Weighted cluster bounds for the Hubbard model with correlated hopping on a chain with triangles and five sites per cell at n = 1

Spin-½ electrons move on an infinite one-dimensional lattice with sites A, B, C, D and E in each cell. Each cell's bonds, with the far end's cell offset in brackets, are of four types:
  α: A–B, C–E
  β: A–D, C–D
  γ: B–D, D–E
  δ: E–B(1)
Coordination numbers are 2 for A and C, 3 for B and E, and 4 for D.

  H = Σ_bonds [−t T_ij + κ(X_ij + X_ji)] + Σ_sites U d_i,

with T_ij = Σ_σ (c†_iσ c_jσ + h.c.), n_i = n_i↑ + n_i↓, d_i = n_i↑ n_i↓ and X_ij = Σ_σ (c†_iσ c_jσ + h.c.) n_i,−σ. Here t = 1, κ = 0.4 and U = 2. There is n = 1 electron per site, and e is the ground-state energy per site. How well do clusters of 2 to 7 sites bound e from below?

Bounds are rounded outwards (lower ones down, upper ones up), and levels are rounded down unless marked “about”. Unless stated otherwise, gaps and percentages come from the printed numbers.

Single bonds. Sharing each site's terms equally among its bonds writes H − μ Σ n_i, with μ = 1, as a sum of two-site operators h.
  α, 2 per cell (1 = A, 2 = B): h = −T_12 + 0.4(X_12 + X_21) + d_1 + (2/3) d_2 − 0.5 n_1 − (1/3) n_2. With N = 0 to 4 electrons the lowest levels are 0, −5/12 − (1/12)√145 ≥ −1.4202, −1.6870, −19/30 and 0.
  β, 2 per cell (1 = A, 2 = D): h = −T_12 + 0.4(X_12 + X_21) + d_1 + 0.5 d_2 − 0.5 n_1 − 0.25 n_2. The levels are 0, −0.375 − 0.125√65 ≥ −1.3828, −0.375 − 0.075√281 ≥ −1.6323, −0.375 − 0.025√89 ≥ −0.6109 and 0.
  γ, 2 per cell (1 = B, 2 = D): h = −T_12 + 0.4(X_12 + X_21) + (2/3) d_1 + 0.5 d_2 − (1/3) n_1 − 0.25 n_2. The levels are 0, −7/24 − (1/24)√577 ≥ −1.2926, −1.5267, −7/24 − (1/120)√601 ≥ −0.4960 and 0.
  δ, 1 per cell (1 = E, 2 = B): h = −T_12 + 0.4(X_12 + X_21) + (2/3)(d_1 + d_2) − (1/3)(n_1 + n_2). The levels are 0, −4/3, −1/3 − (1/15)√349 ≥ −1.5788, −8/15 and 0.
A cell has ⟨Σ n_i⟩ = 5, so e ≥ [2 × (−1.687) + 2 × (−1.6323) + 2 × (−1.5267) − 1.5788 + 1 × 5]/5 ≥ −1.2542.

Upper bounds come from trial states. Uncorrelated sites, filled at random so as to minimize just the on-site terms, have energy 0. A Hartree–Fock state (local spins up to 0.26, a net spin of 0.10 per site) gives e ≤ −0.3633. Matrix-product states of bond dimension 16, 40 and 100 give e ≤ −0.4410, −0.4426 and −0.4430. A gap is the distance from a lower bound to −0.4430, relative to the energy 0.4430 gained over the uncorrelated sites.

Anderson's clusters. Averaging a ground state over the lattice's symmetries keeps its energy and gives equivalent terms equal means. The equivalent sites are A ~ C and B ~ E. So if a cluster operator h has the same total coefficient, for each type of term, as one cell of H − μ Σ n_i, then 5e − 5μ = ⟨h⟩, which is at least the lowest level λ of h over all sectors of particle number and Sᶻ. Each bound has its own best μ, and a cluster's means refer to a mixture of the lowest states of h with the right density. Several clusters (I, II, …) may share h, and then their λ add. In equal sharing, each of them counts once for every symmetric copy that it has per cell. The table gives the lower bound on e when each total is shared equally, and when the shares are optimized. Sites are named by position, so B1 is site B of cell 1.
row | sites | shape | bonds | largest sector | equal weights | optimized | gap | seconds
(a) | A0 B0 D0; C0 E0 B1 | triangle; path | 1α 1β 1γ; 1α 1δ | 9 | −0.7683 | −0.6165 | 39% | 0.1
(b) | C0 D0 E0 B1 | triangle, one dangling site | 1α 1β 1γ 1δ | 36 | −0.6390 | −0.5589 | 26% | 0.1
(c) | A0 C0 D0 E0 B1 | triangle, two dangling sites | 1α 2β 1γ 1δ | 100 | −0.6446 | −0.4984 | 13% | 0.3
(d) | A0 B0 C0 D0 E0 B1 | two triangles, one dangling site | 2α 2β 2γ 1δ | 400 | −0.5521 | −0.4803 | 8.4% | 0.8
(e) | A0 B0 C0 D0 E0 A1 B1 | two triangles, two dangling sites | 3α 2β 2γ 1δ | 1225 | −0.5284 | −0.4779 | 7.9% | 3
(f) | E0 A1 B1 C1 D1 E1 B2 | two triangles, two dangling sites | 2α 2β 2γ 2δ | 1225 | −0.5506 | −0.4759 | 7.4% | 1
With equal weights (c) loses to some smaller cluster. Optimized, (c) with 5 sites beats every equal-weight row.

Number the sites as listed, from 1. Row (b) has bonds α 13, β 12, γ 23, δ 34. Its optimized weights, at μ = 1.93, round to
  h = −2 T_13 − 2 T_12 − 2 T_23 − T_34 + 0.8 X_13 + 0.8 X_31 + 0.8 X_12 + 0.8 X_21 + 0.8 X_32 + 0.8 X_23 + 0.66 X_34 + 0.14 X_43 + 4 d_1 + 3.11 d_3 + 0.89 d_4 + 2 d_2 − 3.86 n_1 − 3.64 n_3 − 0.22 n_4 − 1.93 n_2.
With 0, 1, 2, … electrons the lowest levels are about 0.00, −7.31, −11.91, −12.449, −12.444, −11.78, −11.09, −10.01, −9.30. The proved minimum gives e ≥ [−12.4491 + 1.93 × 5]/5 ≥ −0.5599. A separate certificate, not shown, has less rounded coefficients, and its own minimum over all particle numbers gives −0.5589.

Row (c) has bonds α 24, β 13 23, γ 34, δ 45. Its optimized weights, at μ = 2.06, round to
  h = −2 T_24 − 0.32 T_13 − 1.68 T_23 − 2 T_34 − T_45 + 0.8 X_24 + 0.8 X_42 − 0.13 X_13 + 0.93 X_23 + 0.19 X_31 + 0.61 X_32 + 0.8 X_43 + 0.8 X_34 + 0.75 X_45 + 0.05 X_54 + 0.19 d_1 + 3.81 d_2 + 3.4 d_4 + 0.6 d_5 + 2 d_3 + 0.08 n_1 − 4.2 n_2 − 3.98 n_4 − 0.14 n_5 − 2.06 n_3.
The levels are about 0.00, −7.42, −12.13, −12.66, −12.790, −12.792, −12.791, −12.47, −12.03, −11.13, −10.60. The proved minimum gives e ≥ [−12.7922 + 2.06 × 5]/5 ≥ −0.4985. A separate certificate with less rounded coefficients gives −0.4984.

Row (f) has bonds α 23 46, β 25 45, γ 35 56, δ 13 67. In its certificate, at μ = 2.11, h is the sum over rows of the coefficient times the average of the operators.
operators | equal share | mean at equal shares (uncertified) | optimized coefficient, rounded
d_i on B and E, total 4:
  d_1, d_7 | 1/2 | 0.51 | 0.62
  d_3, d_6 | 1/2 | 0.07 | 3.38
X_ij on δ bonds, total 0.8:
  X_13, X_76 | 1/2 | 0.61 | 0.02
  X_31, X_67 | 1/2 | 0.27 | 0.78
n_i on B and E, total −4.22:
  n_1, n_7 | 1/2 | 1.49 | −0.19
  n_3, n_6 | 1/2 | 0.74 | −4.03
The terms that leave no choice add −2(T_23 + T_46)/2 − 2(T_25 + T_45)/2 − 2(T_35 + T_56)/2 − (T_13 + T_67)/2 + 4(d_2 + d_4)/2 + 2 d_5 + 0.8(X_23 + X_46)/2 + 0.8(X_32 + X_64)/2 + 0.8(X_25 + X_45)/2 + 0.8(X_52 + X_54)/2 + 0.8(X_35 + X_65)/2 + 0.8(X_53 + X_56)/2 − 4.22(n_2 + n_4)/2 − 2.11 n_5.
The levels are about 0.00, −4.66, −8.32, −10.67, −12.41, −12.68, −12.87, −12.929, −12.931, −12.67, −12.44, −12.16, −11.92, −11.34, −11.10. The proved minimum gives e ≥ [−12.9309 + 2.11 × 5]/5 ≥ −0.4762. A separate certificate with less rounded coefficients gives −0.4759. Equal weights let ⟨n_1⟩ exceed ⟨n_3⟩ by 0.75, and the optimum brings both to about 1.02.

Reweighting (f) gains 0.0747, or 69% of its gap at equal weights. By the unrounded bounds of separate runs, reweighting only n_i gives 79% of that gain, only d_i gives 50% and only X_ij gives 36%. Reweighting all but n_i gives 53%, all but d_i gives 82% and all but X_ij gives 92%.

The gap 0.0329 of (f) splits among the terms of H by the difference of their uncertified means:
term | coefficient per site | mean in the bound | in the best trial state | part of the gap
T_ij on α bonds | −0.4 | 0.9397 | 0.8717 | 0.027
T_ij on β bonds | −0.4 | 1.0183 | 1.0485 | −0.012
T_ij on γ bonds | −0.4 | 0.6814 | 0.6060 | 0.030
T_ij on δ bonds | −0.2 | 1.2598 | 1.1244 | 0.027
d_i on A and C | 0.8 | 0.1858 | 0.1714 | −0.012
d_i on B and E | 0.8 | 0.1788 | 0.1863 | 0.006
d_i on D | 0.4 | 0.0878 | 0.0895 | 0.001
X_ij on α bonds with i on A and C | 0.16 | 0.5027 | 0.4455 | −0.009
X_ij on α bonds with i on B and E | 0.16 | 0.5013 | 0.4500 | −0.008
X_ij on β bonds with i on A and C | 0.16 | 0.5486 | 0.5555 | 0.001
X_ij on β bonds with i on D | 0.16 | 0.3923 | 0.4102 | 0.003
X_ij on γ bonds with i on B and E | 0.16 | 0.3364 | 0.2900 | −0.007
X_ij on γ bonds with i on D | 0.16 | 0.2366 | 0.2098 | −0.004
X_ij on δ bonds | 0.16 | 0.6391 | 0.5787 | −0.010

Result: −0.4759 ≤ e ≤ −0.4430, a gap of 7.4%. The lower bound comes from the separate certificate for row (f). The best mean-field energy found, −0.3633, is too high by 0.0797 to 0.1126.